Temple and Schur bounds for Cr₄ as a cubane

All 4 sites are Cr³⁺ (s = 3/2). H = Σ J Sᵢ·Sⱼ over 6 bonds (model values, cm⁻¹):
J = 12 on 1–2, 3–4
J = 11 on 1–3
J = 10 on 1–4, 2–3, 2–4
Bound E(S), the lowest energy of total spin S, and find the ground state's spin.

Bounds are rounded outwards (lower ones down, upper ones up), and the terms of Schur's sum are rounded up. Errors and differences come from the printed numbers.

With S(…) summing spins, H is H₀ = 12 S₁·S₂ + 12 S₃·S₄ + 10 S(1,2)·S(3,4) plus V = S₁·S₃. If S(1,2) and S(3,4) have spins a and b, H₀ has Kambe's levels ε = a(a+1) + b(b+1) + 5 S(S+1) − 90. Also S₁·S₃ ≥ −(3/2)×(3/2 + 1) = −3.75.

By Weyl, a sector's nth level is at least its nth ε − 3.75; ρ is this bound for n = 2. Its first Kambe state has ⟨H⟩ = η ≥ E, where each bond of V adds J × projection factors × the dot product of the groups it joins. V's squared elements w to other states follow from 6j symbols, and only nonzero ones are listed. Temple gives E ≥ η − Σw/(ρ − η) if η < ρ. The Schur complement gives E ≥ L if L < ρ and Σ w/(ε − 3.75 − L) ≤ η − L.

S = 0, 4 multiplets: (a, b) = (0, 0) at ε = −90, (1, 1) at −86, (2, 2) at −78, (3, 3) at −66.
  η = −90 + 0 = −90, and ρ = −89.75.
  To (1, 1) at −86: w = 75/16 = 4.6875
  Temple: E ≥ −90 − 4.6875/0.25 ≥ −108.75, worse than Weyl's −93.75.
  Schur: L = −92.05 works, as 4.6875/2.3 ≤ 2.0381 ≤ 2.05.

S = 1, 9 multiplets: (a, b) = (0, 1) at ε = −78, (1, 0) at −78, (1, 1) at −76, (1, 2) at −72, …
  η = −78 + 0 = −78. The lowest ε is degenerate, so Weyl's E ≥ −81.75 stands.

Diagonalization certifies −91.07372 ≤ E(0) ≤ −91.07371. Errors from that upper end, relative to η − E ≈ −90 + 91.07371 = 1.07371, with Schur and Ritz keeping the lowest Kambe states exactly:
  Weyl: ≥ −93.75 (249%)
  Temple: ≥ −108.75 (1646%)
  1 state: ≥ −92.05 (91%), ≤ −90 (100%)
  2 states: ≥ −91.0835 (0.91%), ≤ −91.033 (3.8%)
  3 states: ≥ −91.07372 (<0.01%), ≤ −91.07358 (0.012%)
Second-order perturbation theory, −90 − 4.6875/4 ≈ −91.172, is too low by 9.2% of η − E.

For other spins Weyl gives E(2) ≥ −59.75 from (1, 1), E(3) ≥ −25.75 from (1, 2), E(4) ≥ 18.25 from (2, 2), and no less for the rest. So S = 0 is lowest, by between −81.75 + 91.07371 = 9.32371 and −78 + 91.07372 = 13.07372 cm⁻¹.